Casimir inequalities for a spin-½ Heisenberg strip with five sites, three squares and one pendant spin per cell

Each cell n ∈ ℤ has spins aₙ, bₙ, cₙ, dₙ and fₙ of length ½ (ħ = 1), and

H = Σₙ [aₙ·bₙ + aₙ·cₙ + bₙ·fₙ + fₙ·bₙ₊₁ + cₙ·dₙ + cₙ·fₙ + fₙ·cₙ₊₁].

Bound the ground-state energy per cell, e, in exact rationals by adding angular momenta.

Bounds and percentage ranges are rounded outwards (lower ends down, upper ends up), but a fraction's decimal after ≈ is rounded to the nearest. The gap and percentages come from the printed bounds.

Averaged over n, let x = ⟨aₙ·bₙ⟩, y = ⟨aₙ·cₙ⟩, z = ⟨bₙ·fₙ + fₙ·bₙ₊₁⟩/2, u = ⟨cₙ·dₙ⟩ and v = ⟨cₙ·fₙ + fₙ·cₙ₊₁⟩/2, so that e = x + y + 2z + u + 2v. A block here is two groups of spins, with one coupling inside each and one between them. The pairs in a group of total length A add up to [A(A + 1) − Σs(s + 1)]/2, and groups of lengths A ≥ B have a scalar product in [−B(A + 1), AB]. A block's lowest level, averaged over its images under the lattice's symmetries, is a linear inequality on the means, and a linear program combines these.

Single bonds give x ≥ −3/4, y ≥ −3/4, z ≥ −3/4, u ≥ −3/4 and v ≥ −3/4, so e ≥ −3/4 − 3/4 − 3/2 − 3/4 − 3/2 = −21/4 = −5.25.

Blocks of three spins:
- a₁·(b₁ + c₁) ≥ −½×(1 + 1), so x + y ≥ −1 (the last optimum had −3/2).
- f₁·(b₁ + b₂) ≥ −½×(1 + 1), so z ≥ −1/2 (was −3/4).
- c₁·(d₁ + f₁) ≥ −½×(1 + 1), so u + v ≥ −1 (was −3/2).
- f₁·(c₁ + c₂) ≥ −½×(1 + 1), so v ≥ −1/2 (was −3/4).
Then e = (x + y) + 2z + (u + v) + v ≥ −1 − 1 − 1 − 1/2 = −7/2 = −3.5. An optimal point is x = −1/2, y = −1/2, z = −1/2, u = −1/2, v = −1/2.

Blocks of four spins:
- b₂·(f₁ + a₂ + f₂) ≥ −½×(3/2 + 1), so x + 2z ≥ −5/4 (was −3/2).
- c₁·(a₁ + d₁ + f₁) ≥ −½×(3/2 + 1), so y + u + v ≥ −5/4 (was −3/2).
- c₂·(f₁ + a₂ + f₂) ≥ −½×(3/2 + 1), so y + 2v ≥ −5/4 (was −3/2).
- c₂·(f₁ + d₂ + f₂) ≥ −½×(3/2 + 1), so u + 2v ≥ −5/4 (was −3/2).
Then e = (x + 2z) + (2/3)(y + u + v) + (1/3)(y + 2v) + (1/3)(u + 2v) ≥ −5/4 − 5/6 − 5/12 − 5/12 = −35/12 ≈ −2.9167. An optimal point is x = −7/12, y = −5/12, z = −1/3, u = −5/12, v = −5/12.

Blocks of five spins:
- c₂·(f₁ + a₂ + d₂ + f₂) ≥ −½×(2 + 1), so y + u + 2v ≥ −3/2 (was −5/3).
Then e = (x + 2z) + (y + u + 2v) ≥ −5/4 − 3/2 = −11/4 = −2.75. An optimal point is x = −3/4, y = −1/4, z = −1/4, u = −3/4, v = −1/4. Such blocks of six gain nothing in x, y, z, u and v alone.

All two-group blocks of up to six among seven consecutive spins (ordered a₁, b₁, c₁, d₁, f₁, a₂, …), with 23 unknowns, stay at −11/4.

From above, take products of blocks in which two groups at full length are coupled to their least total spin. The projection theorem gives the moments, and a bond between blocks has their product. Periods of 1 and 2 cells were searched.
- Single spins, repeated every cell: point a₁, d₁, f₁ up and b₁, c₁ down. Then x = −1/4, y = −1/4, z = −1/4, u = −1/4 and v = −1/4, so e ≤ −7/4 = −1.75.
- Pairs: nothing lower was found.
- Up to five spins, repeated every cell: couple a₁ + d₁ + f₁ (spin 3/2) with b₁ + c₁ (spin 1) to total spin ½, pointing up, so that, for example, ⟨a₁·b₁⟩ = −5/12, ⟨aᶻ₁⟩ = 5/18 and ⟨bᶻ₁⟩ = −1/6. Then x = −5/12, y = −5/12, z = (−5/108 − 5/12)/2 = −25/108, u = −5/12 and v = (−5/12 − 5/108)/2 = −25/108, so e ≤ −235/108 ≈ −2.1759.

Numerically, locally translation-invariant density matrices on 11 spins certify e ≥ −2.585 (0.9 s for the best cluster tried), and a matrix-product state of bond dimension 32 certifies e ≤ −2.557 (1 s). The gap between the rational bounds −11/4 and −235/108 is 0.574, about 22% of |e| ≈ 2.557. By the numerical bounds, the rational lower bound's own error is 28 to 34% of that gap.

The matrix-product state has x = −0.478, y = −0.370, z = −0.336, u = −0.439 and v = −0.299 (uncertified). Its excess over −11/4 is the sum of each inequality's slack times its multiplier:

inequality | slack | multiplier | product
x + 2z ≥ −5/4 | 0.100 | 1 | 0.100
y + u + 2v ≥ −3/2 | 0.093 | 1 | 0.093

These products, from the rounded means, add up to 0.193.

With coupling J on the v bonds, e = x + y + 2z + u + 2Jv. Other blocks then matter too:
- c₁·(a₁ + d₁) ≥ −½×(1 + 1), so y + u ≥ −1.

J | optimal x, y, z, u, v | e ≥
0 to 1 | −3/4, −1/4, −1/4, −3/4, −1/4 | −9/4 − (1/2)J
1 to 4 | −3/4, −1/4, −1/4, −1/4, −1/2 | −7/4 − J